Squares of differential operators for a quartic dispersion

(a) On the line, with p = −i d/dx, let H = p⁴ + (1/2)px²p − 3p² + 3x⁴ + (1/2)x². Enclose E₀, the infimum of ⟨H⟩.
(b) As in (a), with H = p⁴ + 2px²p − 3p² + 3x⁴ + (1/2)x².
(c) As in (a), with H = p⁴ + 6px²p − 3p² + 3x⁴ + (1/2)x².

Bounds are rounded outwards (lower ones down, upper ones up). Gaps and percentages come from the rounded numbers as printed.

(a) H is real, so take ψ real. Products are reduced by parts: ∫fψψ′ = −½∫f′ψ², ∫fψ′ψ″ = −½∫f′ψ′² and ∫fψψ″ = ∫(½f″ψ² − fψ′²).

The squares
  ‖ψ″ − (1/4)x²ψ + (5/3)ψ‖² = ⟨p⁴ + (1/2)px²p − (10/3)p² + (1/16)x⁴ − (5/6)x² + 41/18⟩
  (47/16)‖x²ψ − (20/141)ψ‖² = ⟨(47/16)x⁴ − (5/6)x² + 25/423⟩
  (1/3)‖ψ′ + (5/2)xψ‖² = ⟨(1/3)p² + (25/12)x² − 5/6⟩
  (1/12)‖xψ‖² = ⟨(1/12)x²⟩
add up to ⟨H + 212/141⟩, so E₀ ≥ −212/141 > −1.504.

Mixing xψ′ into the squares does better:
  ‖ψ″ + (17/10)x²ψ + (39/20)xψ′ + (29/20)ψ‖² = ⟨p⁴ + (161/400)px²p − (97/20)p² + (289/100)x⁴ − (1003/200)x² + 107/40⟩
  (11/100)‖x²ψ + (17/22)xψ′ − (3/22)ψ‖² = ⟨(289/4400)px²p + (11/100)x⁴ − (57/200)x² + 3/220⟩
  (7/220)‖xψ′ + (15/14)ψ‖² = ⟨(7/220)px²p + 3/1232⟩
  (37/20)‖ψ′ + (65/37)xψ‖² = ⟨(37/20)p² + (845/148)x² − 13/4⟩
  (67/740)‖xψ‖² = ⟨(67/740)x²⟩
These add up to ⟨H − 313/560⟩, so E₀ ≥ 313/560 > 0.558.

The state e^(−3x²/4) has ⟨p⁴⟩ = 27/16, ⟨px²p⟩ = 3/4, ⟨p²⟩ = 3/4, ⟨x⁴⟩ = 1/3 and ⟨x²⟩ = 1/3, so E₀ ≤ 27/16 + 3/8 − 9/4 + 1 + 1/6 = 47/48 < 0.980.

The state (1 − x²/4)e^(−x²/2) has ⟨p⁴⟩ = 131/68, ⟨px²p⟩ = 59/68, ⟨p²⟩ = 29/34, ⟨x⁴⟩ = 19/68 and ⟨x²⟩ = 31/102, so E₀ ≤ 131/68 + 59/136 − 87/34 + 57/68 + 31/204 = 19/24 < 0.792.

So 0.558 ≤ E₀ ≤ 0.792, a gap of 8.6% of the height above the least value of H's Weyl symbol (2.73). Numerically (uncertified) E₀ ≈ 0.7274. On the same scale the lower bounds −1.504 and 0.558 miss it by 82% and 6.2%, and the upper bounds 0.980 and 0.792 by 9.3% and 2.4%.

(b) The squares
  ‖ψ″ − x²ψ + (7/4)ψ‖² = ⟨p⁴ + 2px²p − (7/2)p² + x⁴ − (7/2)x² + 17/16⟩
  2‖x²ψ − (1/8)ψ‖² = ⟨2x⁴ − (1/2)x² + 1/32⟩
  (1/2)‖ψ′ + 3xψ‖² = ⟨(1/2)p² + (9/2)x² − 3/2⟩
add up to ⟨H − 13/32⟩, so E₀ ≥ 13/32 > 0.406.

Mixing xψ′ into the squares does better:
  ‖ψ″ + (17/10)x²ψ + (23/10)xψ′ + (8/5)ψ‖² = ⟨p⁴ + (189/100)px²p − (11/2)p² + (289/100)x⁴ − (629/100)x² + 57/25⟩
  (11/100)‖x²ψ + (9/11)xψ′ − (2/11)ψ‖² = ⟨(81/1100)px²p + (11/100)x⁴ − (31/100)x² + 1/50⟩
  (2/55)‖xψ′ + ψ‖² = ⟨(2/55)px²p⟩
  (5/2)‖ψ′ + (42/25)xψ‖² = ⟨(5/2)p² + (882/125)x² − 21/5⟩
  (11/250)‖xψ‖² = ⟨(11/250)x²⟩
These add up to ⟨H − 19/10⟩, so E₀ ≥ 19/10 = 1.9.

The state e^(−5x²/6) has ⟨p⁴⟩ = 25/12, ⟨px²p⟩ = 3/4, ⟨p²⟩ = 5/6, ⟨x⁴⟩ = 27/100 and ⟨x²⟩ = 3/10, so E₀ ≤ 25/12 + 3/2 − 5/2 + 81/100 + 3/20 = 613/300 < 2.044.

So 1.900 ≤ E₀ ≤ 2.044, a gap of 4.4% of the height above the least value of H's Weyl symbol (3.24). Numerically (uncertified) E₀ ≈ 1.9928. On the same scale the lower bounds 0.406 and 1.900 miss it by 49% and 2.9%, and the upper by 1.6%.

(c) The squares
  ‖ψ″ − (43/25)x²ψ + (46/25)ψ‖² = ⟨p⁴ + (86/25)px²p − (92/25)p² + (1849/625)x⁴ − (3956/625)x² − 34/625⟩
  (26/625)‖x²ψ − (11/13)ψ‖² = ⟨(26/625)x⁴ − (44/625)x² + 242/8125⟩
  (64/25)‖xψ′‖² = ⟨(64/25)px²p⟩
  (17/25)‖ψ′ + (54/17)xψ‖² = ⟨(17/25)p² + (2916/425)x² − 54/25⟩
  (33/850)‖xψ‖² = ⟨(33/850)x²⟩
add up to ⟨H − 142/65⟩, so E₀ ≥ 142/65 > 2.184.

Mixing xψ′ into the squares does better:
  ‖ψ″ + (173/100)x²ψ + (307/100)xψ′ + (46/25)ψ‖² = ⟨p⁴ + (59649/10000)px²p − (27/4)p² + (29929/10000)x⁴ − (95669/10000)x² + 748/625⟩
  (71/10000)‖x²ψ + (89/71)xψ′ − (32/71)ψ‖² = ⟨(7921/710000)px²p + (71/10000)x⁴ − (331/10000)x² + 242/44375⟩
  (17/710)‖xψ′ − (1/5)ψ‖² = ⟨(17/710)px²p + 51/8875⟩
  (15/4)‖ψ′ + (41/25)xψ‖² = ⟨(15/4)p² + (5043/500)x² − 123/20⟩
  (7/500)‖xψ‖² = ⟨(7/500)x²⟩
These add up to ⟨H − 2471/500⟩, so E₀ ≥ 2471/500 = 4.942.

The state e^(−5x²/6) has ⟨p⁴⟩ = 25/12, ⟨px²p⟩ = 3/4, ⟨p²⟩ = 5/6, ⟨x⁴⟩ = 27/100 and ⟨x²⟩ = 3/10, so E₀ ≤ 25/12 + 9/2 − 5/2 + 81/100 + 3/20 = 1513/300 < 5.044.

So 4.942 ≤ E₀ ≤ 5.044, a gap of 2.4% of the height above the least value of H's Weyl symbol (4.25). Numerically (uncertified) E₀ ≈ 4.9977. On the same scale the lower bounds 2.184 and 4.942 miss it by 66% and 1.3%, and the upper by 1.1%.